Cutting a heptagonal antiprism into fragments: lower bounds in the extended Hubbard model

The 14 sites have one orbital each, and the 28 bonds are 1–2–…–14, 1–3, 1–13, 1–14, 2–4, 2–14, 3–5, 4–6, 5–7, 6–8, 7–9, 8–10, 9–11, 10–12, 11–13 and 12–14. The Hamiltonian is H = −t Σ hᵢⱼ + U Σ nᵢ↑nᵢ↓ + V Σ (nᵢ − 1)(nⱼ − 1), where hᵢⱼ = Σσ (c†ᵢσ cⱼσ + h.c.) hops along a bond. Here t = 1, U = 2 and V = 1 on the bonds, so energies are in units of t.

We bound E₀, the lowest energy of this finite lattice model with 12 electrons, using interacting pieces of at most five sites.

Bounds are rounded outwards (lower ones down, upper ones up). Gaps and percentages come from the printed numbers.

From above, the best determinant found, which breaks spin symmetry with |n↑ − n↓| up to 0.12, gives −20.151 and a matrix-product state of bond dimension 200 gives E₀ ≤ −20.752, with a hopping energy of −22.8. For a lower bound, put xᵢ = nᵢ − 1 and qᵢ = xᵢ²/2. Since Σxᵢ = −2, the on-site terms equal 2Σqᵢ − 2, and any multiple μ(Σxᵢ + 2) can be subtracted. If H is cut into pieces, E₀ is at least the sum of their lowest eigenvalues, each taken over all electron numbers N and spins S (Anderson's bound).

Start with the triangles. Each term is shared equally among those of the 14 pieces that contain it. Here μ = 0, which leaves a constant of −2. Like pieces share a row.

piece | how many | N, S | energy ≥
−(1/2)(h₁₂ + h₂₃) − h₁₃ + (2/3)(q₁ + q₂ + q₃) + (1/2)(x₁x₂ + x₂x₃) + x₁x₃ | 14 | 2, 0 | −2.491

So E₀ ≥ −2 − 14×2.491 = −36.874. The pieces' ground states disagree: ⟨q₁⟩ is 0.268 in {1, 2, 3} but 0.355 in {1, 2, 14} (the symmetry-averaged trial state has 0.238). Moving a little of a term to the piece where it contributes the higher energy raises the sum.

The next table tunes the shares, then adds a free-electron piece that spans the whole graph (its minimum is −Σ|one-electron levels|), and then lets overlapping pieces trade terms Sᵢ·Sⱼ, xᵢxⱼ and longer hops that cancel in the sum. Each entry has its own tuned μ.

pieces | how many | sites in each | equal | tuned | free piece | trades | gap/hopping energy | seconds
bonds | 28 | 2 | −53.32 | −53.32 | −32.97 | −32.97 | 54% | 0.3
stars (a site and its neighbours) | 14 | 5 | −25.22 | −23.77 | −23.00 | −22.62 | 8.2% | 1
connected triples | 56 | 3 | −40.48 | −34.08 | −25.03 | −25.03 | 19% | 0.7
triangles | 14 | 3 | −36.76 | −36.17 | −25.03 | −25.03 | 19% | 0.2
connected sets of four | 112 | 4 | −37.58 | −27.01 | −24.06 | −23.79 | 13% | 2.6
fused triangles (joined in pairs where they share a bond) | 14 | 4 | −29.60 | −28.15 | −24.06 | −23.94 | 14% | 0.2

For the stars, the three steps remove 32%, 17% and 9% of the equal shares' gap.

Here is a whole certificate on the stars, with the shares from the column “trades” rounded. Here μ = −0.86, which leaves a constant of −0.28. Copies are images under the symmetries of H. A piece's slack is its mean in the symmetry-averaged trial state less its bound.

piece | copies | N, S | energy ≥ | slack
−0.17(h₁₂ + h₄₅) − 0.13(h₁₃ + h₃₅) + 0.03(h₁₄ + h₂₅) − 0.1h₁₅ − 0.15(h₂₃ + h₃₄) − 0.18h₂₄ + 0.27(q₁ + q₅) + 0.38(q₂ + q₄) + 0.7q₃ + 0.11(x₁ + x₅) + 0.22(x₂ + x₄) + 0.14x₃ + 0.13(x₁x₂ + x₄x₅) + 0.29(x₁x₃ + x₃x₅) + 0.37(x₂x₃ + x₃x₄) + 0.42x₂x₄ − 0.05(S₁·S₂ + S₄·S₅) − 0.09(S₁·S₃ + S₃·S₅) + 0.05(S₂·S₃ + S₃·S₄) + 0.18S₂·S₄ | 14 | 4, 0 | −0.848 | 0.122
−0.36(h₁₂ + h₁,₁₄ + h₂₃ + h₃₄ + h₄₅ + h₅₆ + h₆₇ + h₇₈ + h₈₉ + h₉,₁₀ + h₁₀,₁₁ + h₁₁,₁₂ + h₁₂,₁₃ + h₁₃,₁₄) − 0.56(h₁₃ + h₁,₁₃ + h₂₄ + h₂,₁₄ + h₃₅ + h₄₆ + h₅₇ + h₆₈ + h₇₉ + h₈,₁₀ + h₉,₁₁ + h₁₀,₁₂ + h₁₁,₁₃ + h₁₂,₁₄) − 0.06(h₁₄ + h₁,₁₂ + h₂₅ + h₂,₁₃ + h₃₆ + h₃,₁₄ + h₄₇ + h₅₈ + h₆₉ + h₇,₁₀ + h₈,₁₁ + h₉,₁₂ + h₁₀,₁₃ + h₁₁,₁₄) + 0.1(h₁₅ + h₁,₁₁ + h₂₆ + h₂,₁₂ + h₃₇ + h₃,₁₃ + h₄₈ + h₄,₁₄ + h₅₉ + h₆,₁₀ + h₇,₁₁ + h₈,₁₂ + h₉,₁₃ + h₁₀,₁₄) + 0.06(x₁ + x₂ + x₃ + x₄ + x₅ + x₆ + x₇ + x₈ + x₉ + x₁₀ + x₁₁ + x₁₂ + x₁₃ + x₁₄) | 1 | free | −10.590 | 0.283

So E₀ ≥ −0.28 − 14×0.848 − 10.590 = −22.742. The slacks of all copies add up to 1.991, which is this certificate's gap up to rounding, and 86% of that lies in the piece on {1, 2, 3, 4, 5} and its images. The best entry in the table of all the cuts gives −22.62 ≤ E₀ ≤ −20.752.